Bose–Bose mixture on the star lattice at filling 1/2 + 1/2

Each site of the infinite star lattice (the 3.12.12 tiling, whose triangles are joined by link bonds) holds any number of bosons a and b, with n = n_a + n_b. A site has 2 triangle bonds and 1 link bond.
H = −Σ_triangle K_ij − ½ Σ_link K_ij + Σ u_i, with K_ij = a_i†a_j + b_i†b_j + h.c. and u = 3n_a(n_a − 1) + 6n_b(n_b − 1) + 12n_a n_b.
Bound e, the lowest energy per site at mean density ⟨n_a⟩ = 1/2 and ⟨n_b⟩ = 1/2.

Bounds and percentage ranges are rounded outwards (lower ends down, upper ends up). Gaps and other percentages come from the printed numbers.

Anderson's bound writes H as a sum of overlapping cluster Hamiltonians h, each at least its lowest level. A chemical potential handles the density: replacing u by v = u − 0.18n_a − 0.69n_b shifts e by −0.435. Each h conserves N = Σ n, so small N can be diagonalized (levels at or near the minimum are rounded down, to certified floors). For the tail of large N, h is bounded by a sum of one-site floors, since ±K_ij ≤ n_i + n_j, and minimizing over the composition gives u ≥ 3n² − 3n_a − 6n_b. Of the coefficients of n_a and n_b, the lower is used for n.
A triangle bond has h = −K₁₂ + 0.4(v₁ + v₂). On |a, b⟩, |ab, 0⟩ (symmetrized) it is [−0.348, −2; −2, 4.452]. For N = 0…5 the lowest levels, with their (N_a, N_b), are 0, −1.2761 (0, 1), −1.2764 (2, 0), −0.232 (3, 0), 1.932 (4, 0), 5.296 (5, 0). For whole n the floor is 1.2n² − 3.676n ≥ 3n − 9.228 on each end, so h ≥ 3N − 18.456, which is at least −0.456 from N = 6 on.
A link bond has 1/2 times the h of a triangle bond.
So e ≥ 0.435 − 1.2764 + 1/2 × (−0.6382) ≥ −1.161.

For the star of bonds around a site, let h be 0.66u − 1.47n_a − 2.2n_b at the centre, plus the mean of 0.29u − 0.43n_a − 0.27n_b − K over its 2 triangle neighbours, plus 0.05u − 0.07n_a − 0.03n_b − 0.25K for its link neighbour. For N = 0…7 the lowest levels, with their (N_a, N_b), are 0, −2.443 (0, 1), −2.861 (0, 2), −3.039 (0, 3), −3.0411 (0, 4), −3.03 (5, 0), −2.848 (6, 0), −2.493 (7, 0), and none is below −1.971 from there to N = 16. For whole n the floor is 1.98n² − 7.41n ≥ 2n − 10.9 on the centre, 0.435n² − 1.505n ≥ 2n − 7.06 on each of 2 tips and 0.15n² − 0.58n ≥ 2n − 11.07 on one tip, so h ≥ 2N − 36.09, which is at least −2.09 from N = 17 on. The stars add up to H with u replaced by u − 1.97n_a − 2.5n_b, so e ≥ 2.235 − 3.0411 ≥ −0.807.

Trial states bound e from above. The best Gutzwiller product of one-site states that was found without phase separation has probabilities P(0), P(1), … ≈ 0.093, 0.863, 0.044, <0.001, … with |⟨a⟩| = 0.26 and |⟨b⟩| = 0.49 on 3 of 6 sites, and 0.110, 0.738, 0.147, 0.005, <0.001, … with |⟨a⟩| = 0.73 and |⟨b⟩| = 0.28 on 3 of 6 sites. From its unrounded amplitudes, on-site energy 0.791 and hopping −1.068 give e ≤ −0.277. Products of clusters of 2 sites, holding 1/3 of the triangle bonds and 1/3 of the link bonds, give −0.338. Those of 3 sites, holding all the triangle bonds, give −0.596. Separating the species, each at density 1, in a cluster product, gives 1/2 × (−0.8958) + 1/2 × (−0.3986), or e ≤ −0.647.

In the table, a cluster's bonds first have equal weights within a class, each with its share of its ends. Then each u, n_a, n_b and bond gets its own weight. The chemical potential is optimized for every entry. Sectors up to the listed N (lower for a row's smaller clusters) are certified one by one, on symmetric states, which hold the lowest level by Perron–Frobenius. A star's rim is the bonds among its tips. An asterisk means that the tail's floor is reached, so a higher N could do better. Gaps from the reweighted bounds to −0.647 are relative to T = 1.34, the size of the hopping energy in the phase-separated state.
clusters | sites | N ≤ | states in the largest sector | e ≥ (equal) | e ≥ (reweighted) | gap | seconds
bonds | 2, 2 | 18 | 50 | −1.161 | −1.161 | 38% | 1
pairs of adjacent bonds of one class + link bonds | 3, 2 | 10 | 225 | −0.986 | −0.961 | 23% | 1
triangles + link bonds | 3, 2 | 10 | 78 | −0.957 | −0.954 | 23% | 0.4
stars | 4 | 15 | 10150 | −0.838 | −0.805 | 12% | 19
stars with their rims | 4 | 15 | 10150 | −0.823 | −0.798* | 11% | 21

For the stars with their rims, leaving the weights of n, of u or of the bonds unoptimized gives −0.816, −0.818 or −0.807. With all weights free, also making equivalent sites agree on every P(n) up to n = 4 gives −0.796. Thus −0.796 ≤ e ≤ −0.647, and the Gutzwiller bound is too high by 27% to 39% of T.

With the hopping scaled by s, using reweighted triangles + link bonds:
s | e ≥ | Gutzwiller e ≤
1/4 | −0.063 | 0.000
1/2 | −0.256 | 0.000
3/4 | −0.564 | −0.070
5/4 | −1.402 | −0.592
3/2 | −1.891 | −0.983
2 | −2.948 | −1.890
As e is concave in s, the true hopping energy at s = 1 is at least (−2.948 + 0.647)/1 = −2.301 and at most (−0.647 + 0.256)/0.5 = −0.782.